Weighted cluster bounds for the t–J model on the square lattice at n = 2/3

Spin-½ electrons move on an infinite two-dimensional lattice, and the operators c are projected so that no site is doubly occupied. The bond vectors, in the lattice basis, are (1,0), (0,1). Each site has four bonds.

  H = Σ_bonds [−t T_ij + J(S_i·S_j − (1/4) n_i n_j)],

with T_ij = Σ_σ (c†_iσ c_jσ + h.c.), n_i = n_i↑ + n_i↓ and S_i the spin at i. Here t = 1 and J = 0.3. There are n = 2/3 electrons per site, and e is the ground-state energy per site. How well do clusters of 2 to 10 sites bound e from below?

Bounds are rounded outwards (lower ones down, upper ones up). Unless stated otherwise, gaps and percentages come from the printed numbers.

Single bonds. First write H as a sum of two-site operators h.
  2 per cell: h = −T_12 + 0.3 S_1·S_2 − 0.075 n_1 n_2. With N = 0 to 2 electrons the lowest levels are 0, −1 and −0.3.
A bond holds N = 4/3 on average, and the cheapest mixture has N = 1 and 2, with weights 2/3 and 1/3, so e ≥ 2 × [2/3 × (−1) + 1/3 × (−0.3)] ≥ −1.5334.

Upper bounds come from trial states. Uncorrelated sites, filled at random, have energy −1/15. A Fermi sea with one fixed spin direction on each site (a net spin of 0.33 per site) gives e ≤ −0.7500. Separate strips holding 7/8 of the bonds, in matrix-product states of bond dimension 120, give e ≤ −0.8172. A gap is the distance from a lower bound to −0.8172, relative to the energy −1/15 + 0.8172 ≈ 0.7505 gained over the uncorrelated sites.

Anderson's clusters. Averaging a ground state over the lattice's symmetries keeps its energy and gives equivalent terms equal means. So if a cluster operator h has the same total coefficient, for each type of term, as one cell of H − μ Σ n_i, then e − (2/3)μ = ⟨h⟩, which is at least the lowest level λ of h over all sectors of particle number and Sᶻ. Each bound has its own best μ, and a cluster's means refer to a mixture of the lowest states of h with the right density. The table gives the lower bound on e when each total is shared equally, and when the shares are optimized. Sites are named by position, so 10 is the site at (1,0).
row | sites | shape | bonds | largest sector | equal weights | optimized | gap | seconds
(a) | 00 01 10 | path | 2 | 6 | −1.5722 | −1.5334 | 95% | <0.1
(b) | 00 01 10 11 | 4-ring | 4 | 12 | −1.1766 | −1.1766 | 48% | <0.1
(c) | 00 01 02 11 | star | 3 | 12 | −1.3218 | −1.2840 | 62% | <0.1
(d) | 00 01 02 10 11 | 4-ring, one dangling site | 5 | 30 | −1.2165 | −1.1639 | 46% | <0.1
(e) | 01 10 11 12 21 | star | 4 | 30 | −1.1799 | −1.1479 | 44% | <0.1
(f) | 00 01 02 10 11 12 | two 4-rings | 7 | 90 | −1.1678 | −1.1280 | 41% | <0.1
(g) | 01 02 10 11 12 21 | 4-ring, two dangling sites | 6 | 90 | −1.2527 | −1.1436 | 43% | 0.1
(h) | 00 01 02 10 11 12 21 | two 4-rings, one dangling site | 8 | 210 | −1.1397 | −1.0815 | 35% | 0.3
(i) | 00 01 02 10 11 12 20 21 | three 4-rings | 10 | 560 | −1.1124 | −1.0647 | 33% | 0.5
(j) | 01 02 10 11 12 13 21 22 | two 4-rings, two dangling sites | 9 | 560 | −1.1296 | −1.0600 | 32% | 0.5
(k) | 00 01 02 10 11 12 20 21 22 | four 4-rings | 12 | 1680 | −1.1048 | −1.0579 | 32% | 0.6
(l) | 01 02 03 10 11 12 13 21 22 | three 4-rings, one dangling site | 11 | 1680 | −1.1303 | −1.0465 | 31% | 5
(m) | 01 02 03 10 11 12 13 21 22 23 | four 4-rings, one dangling site | 13 | 4200 | −1.0889 | −1.0330 | 29% | 8
(n) | 01 02 10 11 12 13 20 21 22 31 | three 4-rings, two dangling sites | 12 | 4200 | −1.1150 | −1.0320 | 29% | 6
With equal weights (d), (e), (g), (l) and (n) each lose to some smaller cluster. Optimized, (h) with 7 sites beats every equal-weight row. At equal size, optimized (e) beats (d), (j) beats (i), (l) beats (k) and (n) beats (m) despite having fewer bonds.

Number the sites as listed, from 1. Row (c) has bonds 12 23 24. Its optimized weights, at μ = 1.28, round to
  h = −2(T_12 + T_23 + T_24)/3 + 0.6(S_1·S_2 + S_2·S_3 + S_2·S_4)/3 − 0.15(n_1 n_2 + n_2 n_3 + n_2 n_4)/3 − 0.48(n_1 + n_3 + n_4)/3 − 0.8 n_2.
With 0, 1, 2, … electrons the lowest levels are about 0.00, −1.68, −2.138, −2.137, −1.68. The proved minimum gives e ≥ −2.1380 + 1.28 × 2/3 ≥ −1.2847. A separate certificate, not shown, has less rounded coefficients, and its own minimum over all particle numbers gives −1.2840.

Row (e) has bonds 13 23 34 35. Its optimized weights, at μ = 0.96, round to
  h = −2(T_13 + T_23 + T_34 + T_35)/4 + 0.6(S_1·S_3 + S_2·S_3 + S_3·S_4 + S_3·S_5)/4 − 0.15(n_1 n_3 + n_2 n_3 + n_3 n_4 + n_3 n_5)/4 − 0.33(n_1 + n_2 + n_4 + n_5)/4 − 0.63 n_3.
The levels are about 0.00, −1.39, −1.787, −1.781, −1.788, −1.34. The proved minimum gives e ≥ −1.7883 + 0.96 × 2/3 = −1.1483. A separate certificate with less rounded coefficients gives −1.1479.

Row (f) has bonds 12 14 23 25 36 45 56. Its optimized weights, at μ = 1.53, round to
  h = −1.1(T_12 + T_23 + T_45 + T_56)/4 − 0.45(T_14 + T_36)/2 − 0.45 T_25 + 0.39(S_1·S_2 + S_2·S_3 + S_4·S_5 + S_5·S_6)/4 + 0.05(S_1·S_4 + S_3·S_6)/2 + 0.16 S_2·S_5 + 0.02(n_1 n_2 + n_2 n_3 + n_4 n_5 + n_5 n_6)/4 − 0.16(n_1 n_4 + n_3 n_6)/2 − 0.01 n_2 n_5 − 0.62(n_1 + n_3 + n_4 + n_6)/4 − 0.91(n_2 + n_5)/2.
The levels are about 0.00, −1.11, −1.77, −2.05, −2.148, −2.10, −1.93. The proved minimum gives e ≥ −2.1483 + 1.53 × 2/3 = −1.1283. A separate certificate with less rounded coefficients gives −1.1280.

Row (k) has bonds 12 14 23 25 36 45 47 56 58 69 78 89. In its certificate, at μ = 1.11, h is the sum over rows of the coefficient times the average of the operators.
operators | equal share | mean at equal shares (uncertified) | optimized coefficient, rounded
T_ij, total −2:
  T_12, T_14, T_23, T_36, T_47, T_69, T_78, T_89 | 2/3 | 0.50 | −0.93
  T_25, T_45, T_56, T_58 | 1/3 | 0.46 | −1.07
S_i·S_j, total 0.6:
  S_1·S_2, S_1·S_4, S_2·S_3, S_3·S_6, S_4·S_7, S_6·S_9, S_7·S_8, S_8·S_9 | 2/3 | −0.15 | 0.06
  S_2·S_5, S_4·S_5, S_5·S_6, S_5·S_8 | 1/3 | −0.05 | 0.54
n_i n_j, total −0.15:
  n_1 n_2, n_1 n_4, n_2 n_3, n_3 n_6, n_4 n_7, n_6 n_9, n_7 n_8, n_8 n_9 | 2/3 | 0.40 | −0.36
  n_2 n_5, n_4 n_5, n_5 n_6, n_5 n_8 | 1/3 | 0.32 | 0.21
n_i, total −1.11:
  n_1, n_3, n_7, n_9 | 4/9 | 0.72 | −0.01
  n_2, n_4, n_6, n_8 | 4/9 | 0.63 | −0.58
  n_5 | 1/9 | 0.58 | −0.52
The levels are about 0.00, −0.92, −1.35, −1.52, −1.69, −1.759, −1.798, −1.74, −1.67, −1.48. The proved minimum gives e ≥ −1.7979 + 1.11 × 2/3 = −1.0579. Equal weights let ⟨n_1⟩ exceed ⟨n_5⟩ by 0.14, and the optimum brings both to about 0.67.

Reweighting (k) gains 0.0469, or 16% of its gap at equal weights. By the unrounded bounds of separate runs, reweighting only S_i·S_j gives 40% of that gain, only n_i gives 22%, only n_i n_j gives 8% and only T_ij gives 4%. Reweighting all but S_i·S_j gives 70%, all but n_i gives 87%, all but n_i n_j gives 99% and all but T_ij gives 77%.

The gap 0.2407 of (k) splits among the terms of H by the difference of their uncertified means:
term | coefficient per site | mean in the bound | in the best trial state | part of the gap
T_ij | −2 | 0.469 | 0.355 | 0.228
S_i·S_j | 0.6 | −0.102 | −0.077 | 0.015
n_i n_j | −0.15 | 0.396 | 0.412 | −0.002

Result: −1.0320 ≤ e ≤ −0.8172, a gap of 29%. The lower bound comes from row (n), by a separate certificate that is not shown. The best mean-field energy found, −0.7500, is too high by 0.0672 to 0.2820.